Quantum bond vibrations in a C₁₄H₈ skeleton with one four-membered ring, two five-membered rings and one six-membered ring

In a Su–Schrieffer–Heeger model without Coulomb terms, 14 π electrons in all, each of spin ½, move on 14 carbon atoms, bonded along 1–2–3–4–5–6–7–8–9–10–11–6, 1–4, 3–7, 9–14–13–12–10. The one-electron matrix h has −t on each of the 17 bonds, and each t is the coordinate of its own untruncated oscillator, with the potential (t − 1)²/κ and the quantum ω. In units of an unstrained bond's hopping, κ = 1 and ω = 0.05. Enclose the ground energy E, counted from the free oscillators' zero-point energy.

Bounds are rounded outwards (lower ones down, upper ones up), and both terms of a bond's energy are rounded so as to lower it. The tables' gaps come from the printed numbers.

At t = 1, det(x + h) = x¹⁴ − 17x¹² + 108x¹⁰ − 4x⁹ − 321x⁸ + 34x⁷ + 458x⁶ − 84x⁵ − 281x⁴ + 64x³ + 55x² − 10x − 1. The occupied Hückel levels are −2.548, −2.194, −1.558, −1.308, −0.878, −0.718, −0.260, which before rounding give −18.926. A Lewis structure that doubles 1–4, 2–3, 5–6, 7–8, 9–14, 10–11, 12–13, at t = 2, gives E ≤ −7·3 = −21.

At any geometry the electrons' energy is at least −tr|X|, with X = h − μ, and tr|X| ≤ tr(A + XA⁻¹X)/2 for every matrix A > 0. That is quadratic in the t's, so H lies above a set of softened harmonic oscillators. For μ = 0 and a diagonal A, each atom adds −A/2. A bond gains −ct², with c the mean of 1/A on its two atoms, and its ground energy is −c/(1 − κc) + (ω/2)(√(1 − κc) − 1).
A = 2.6, as in McClelland's bound, gives E ≥ −14·1.3 − 17(0.625 + 0.0054) = −28.9168. Better, take A = 2.4 on the eight atoms with two bonds and 2.8 on the six atoms with three bonds:
three bonds of type 2–2: c = 5/12, 1 − κc = 7/12, energy −0.7143 − 0.006
ten bonds of type 2–3: c = 65/168, 1 − κc = 103/168, energy −0.6311 − 0.0055
four bonds of type 3–3: c = 5/14, 1 − κc = 9/14, energy −0.5556 − 0.005
So E ≥ −(8·2.4 + 6·2.8)/2 − 3·0.7203 − 10·0.6366 − 4·0.5606 = −28.7693.

From above, relaxing the bonds to t = 1 + κp, with p the bond order, moves the levels to −3.89, −3.37, −2.42, −2.16, −1.49, −1.19, −0.65, at an elastic cost of 5.800. From the unrounded levels, that determinant gives E ≤ −24.535, and mixing in states with one phonon and one electron–hole pair gives E ≤ −24.576 (40 ms). The unrounded levels' HOMO–LUMO gap goes from 0.334 to 0.877. The tables give upper minus lower bound relative to the upper bound's gain over Hückel, here 5.650. The choice A = |X|, with μ at the Fermi level, makes the inequality exact at one geometry. At the relaxed one its diagonal is 1.92, 2.03, 2.11, 2.31, 2.08, 2.41, 2.43, 2.01, 2.43, 2.42, 2.04, 1.96, 2.17, 2.01. The first two rows are worked above, and the last bound is a separate certificate with a full matrix A.
A | E ≥ | gap
a number | −28.9168 | 77%
by number of bonds | −28.7693 | 74%
|X| with every t ≈ 1.55 | no bound: the oscillators are unstable | undefined
|X| at the relaxed geometry | no bound: the oscillators are unstable | undefined
optimized (0.5 s) | −24.812 | 4.2%

The optimized A leaves frequencies of 0.03 to 0.81 times ω. Against the determinant it loses 0.277, 30% of that in the potential's minimum and 70% in zero-point energy, while the phonon admixture gains 0.041. Uncertified:
bonds | Hückel p | relaxed t | mean t in the lower bound
1–2 | 0.64 | 1.81 | 1.70
1–4 | 0.45 | 1.33 | 1.37
2–3 | 0.52 | 1.40 | 1.47
3–4 | 0.29 | 1.25 | 1.27
3–7 | 0.58 | 1.71 | 1.57
4–5 | 0.75 | 1.85 | 1.76
5–6 | 0.48 | 1.37 | 1.45
6–7 | 0.44 | 1.39 | 1.43
6–11 | 0.67 | 1.78 | 1.67
7–8 | 0.57 | 1.47 | 1.57
8–9 | 0.63 | 1.74 | 1.65
9–10 | 0.45 | 1.40 | 1.43
9–14 | 0.52 | 1.42 | 1.49
10–11 | 0.55 | 1.45 | 1.56
10–12 | 0.60 | 1.71 | 1.58
12–13 | 0.62 | 1.50 | 1.61
13–14 | 0.70 | 1.79 | 1.69

one change | range of relaxed t | E ≥, relaxed A | E ≥, optimized A | E ≤ | gap
ω = 0.03 | as above | unstable | −24.737 | −24.560 | 3.1%
ω = 0.3 | as above | unstable | −25.693 | −24.748 | 16%
ω = 0.5 | as above | unstable | −26.314 | −24.860 | 25%
ω = 1 | as above | unstable | −27.694 | −25.082 | 42%
κ = 0.1 | 1.03 to 1.08 | −19.506 | −19.505 | −19.481 | 4.3%
κ = 0.2 | 1.05 to 1.15 | −20.086 | −20.085 | −20.038 | 4.2%
κ = 0.3 | 1.08 to 1.23 | −20.667 | −20.664 | −20.596 | 4.1%
κ = 1.2 | 1.29 to 2.04 | unstable | −26.038 | −25.749 | 4.2%
κ = 1.5 | 1.35 to 2.33 | unstable | −27.905 | −27.550 | 4.1%